Rotational levels of ²⁴Mg¹²C⁻ up to J = 80

For the ⁴Σ⁻ state of ²⁴Mg¹²C⁻, with electron spin ignored, let ρ = r/(2.204 Å) > 0 be the scaled bond length and z = 1 − 1/ρ. At rotational quantum number J, in cm⁻¹,

H_J = 0.4339(−d²/dρ² + J(J + 1)/ρ²) + V, V = 105200z² − 132000z³ − 84000z⁴ − 97000z⁵ + 1400000z⁶.

The constant B = 0.4339 belongs to the reduced mass 7.9983 u. V was fitted to CCSD(T)/def2-TZVPPD energies from 1.90 to 2.82 Å (rms error 2 cm⁻¹ about its unrounded minimum) and made to keep a single well outside that range; the rounded numbers define H_J.

Bound the lowest eigenvalue E(J) for J ≤ 80, and the rotational constant B₀ = 0.4339⟨1/ρ²⟩ of the J = 0 state. All claims are about this model, not about experiment.

Bounds, including the coefficients of linear ones, the range of B₀'s percentage change and any figure marked "at least", are rounded outwards (lower ones down, upper ones up). Gaps and percentages come from the printed numbers.

By Sturm's theorem V ≥ 65670(z − 0.00044)² − 0.04 for all z < 1. The right side is Kratzer's potential, 65670/ρ² − 131282.2/ρ + 65612.18. Its 1/ρ² term joins the centrifugal one, leaving a Coulomb problem at any J. With g = 65670/0.4339 = 151348.237 and n = ½ + √(g + (J + ½)²),

E(J) ≥ 65670·0.99956²·(1 − g/n²) − 0.04.

At J = 0, n = 389.535329 and E ≥ 168.3; at J = 80, n = 397.776336 and E ≥ 2851.9. The curve 64500(z + 0.002)² − 1, also under V and with its own g = 148651.763, gives a lower bound β on the next level when n is raised by 1.

Trial functions ρ^p exp(−bρ) have rational moments. For J = 0 take p = 491.95 and b = 490, so that (983.9 − k)⟨zᵏ⁺¹⟩ = (3.9 − 2k)⟨zᵏ⟩ + k⟨zᵏ⁻¹⟩ and ⟨z⟩ = 0.00396, ⟨z²⟩ = 0.00102506, ⟨z³⟩ = 7.969×10⁻⁶, ⟨z⁴⟩ = 3.12×10⁻⁶, ⟨z⁵⟩ = 1.95×10⁻⁸ and ⟨z⁶⟩ = 1.58×10⁻⁸. The kinetic energy is 0.4339·490²/982.9 = 105.992 and ⟨V⟩ = 107.836 − 1.052 − 0.262 − 0.002 + 0.022. The sum ε, rounded up below, is an upper bound, and with the variance σ² Temple's lower bound is ε − σ²/(β − ε).

J | Kratzer's bound | p | b | ε | σ² | β | Temple's bound
0 | 168.3 | 491.95 | 490 | 212.54 | 111 | 500 | 212.14
20 | 349.2 | 489.8 | 487 | 393.20 | 112 | 680.4 | 392.80
40 | 869.0 | 485.3 | 480 | 914.37 | 115 | 1198.5 | 913.96
60 | 1711.6 | 479.3 | 470 | 1765.42 | 117 | 2038.2 | 1764.98
80 | 2851.9 | 469.9 | 455 | 2928.54 | 120 | 3174 | 2928.04

At J = 80 the gap between the bounds, relative to the rotational energy 2716, is 2.8% with Kratzer's curve (200 ms) and 0.018% with Temple's (70 ms, given β). Mixing in the powers ρ^(p−2) to ρ^(p+2) gives [2928.43026, 2928.43100], or 2.7×10⁻⁵% (4 ms, given β, p and b), and with ρ^(p−4) to ρ^(p+4) the gap is 7.4×10⁻⁸% (8 ms). Those nine functions give 212.445845 ≤ E(0) ≤ 212.445847, 393.106878 ≤ E(20) ≤ 393.106880, 914.273591 ≤ E(40) ≤ 914.273592, 1765.320051 ≤ E(60) ≤ 1765.320053 and 2928.430910 ≤ E(80) ≤ 2928.430912.

H_J is linear in λ = J(J + 1), so E is a minimum of linear functions and concave in λ. It lies above the chord from λ = 0 to 6480, and below the line given by the J = 0 trial function, whose ⟨1/ρ²⟩ is 980²/(983.9·982.9). For all 81 values of J at once,

212.445 + 0.419133λ ≤ E(J) ≤ 212.54 + 0.430905λ.

At J = 40 (λ = 1640) this reads 899.82312 ≤ E ≤ 919.2242. The chord loses 14 there, against 45 for Kratzer's curve.

B₀ is the slope at λ = 0, so it lies between the slopes of the chords on either side. The operator is just as well defined for the unphysical λ = ±¼. Thirteen functions give E ≥ 212.33812042 at λ = −¼, E ≤ 212.44584597 at 0 and E ≥ 212.55357127 at ¼, so 0.4309012 ≤ B₀ ≤ 0.4309022. Zero-point motion thus changes the rotational constant of ²⁴Mg¹²C⁻ by −0.6912% to −0.6908%. Dunham's first-order estimate, with ω = 2√(0.4339·105200) and a₁ = −132000/105200 − 2, is B + 3B²(1 + a₁)/ω = 0.4309197, too high by at least 1.7×10⁻⁵.

Concavity also makes the rigid rotor E(0) + B₀λ an upper bound. Its certified excess, beside the usual centrifugal estimate (0.4339²/105200)λ², is:

J | excess | estimate
20 | [0.31746, 0.31790] | 0.31569
40 | [4.8502, 4.8519] | 4.8134
60 | [24.2241, 24.2279] | 23.973
80 | [76.2547, 76.2612] | 75.15

At J = 80 the estimate is too low by at least 1.1.

Gaps and ratios use the printed bounds unless stated. Intermediate decimals and uncertified values are each rounded from full precision.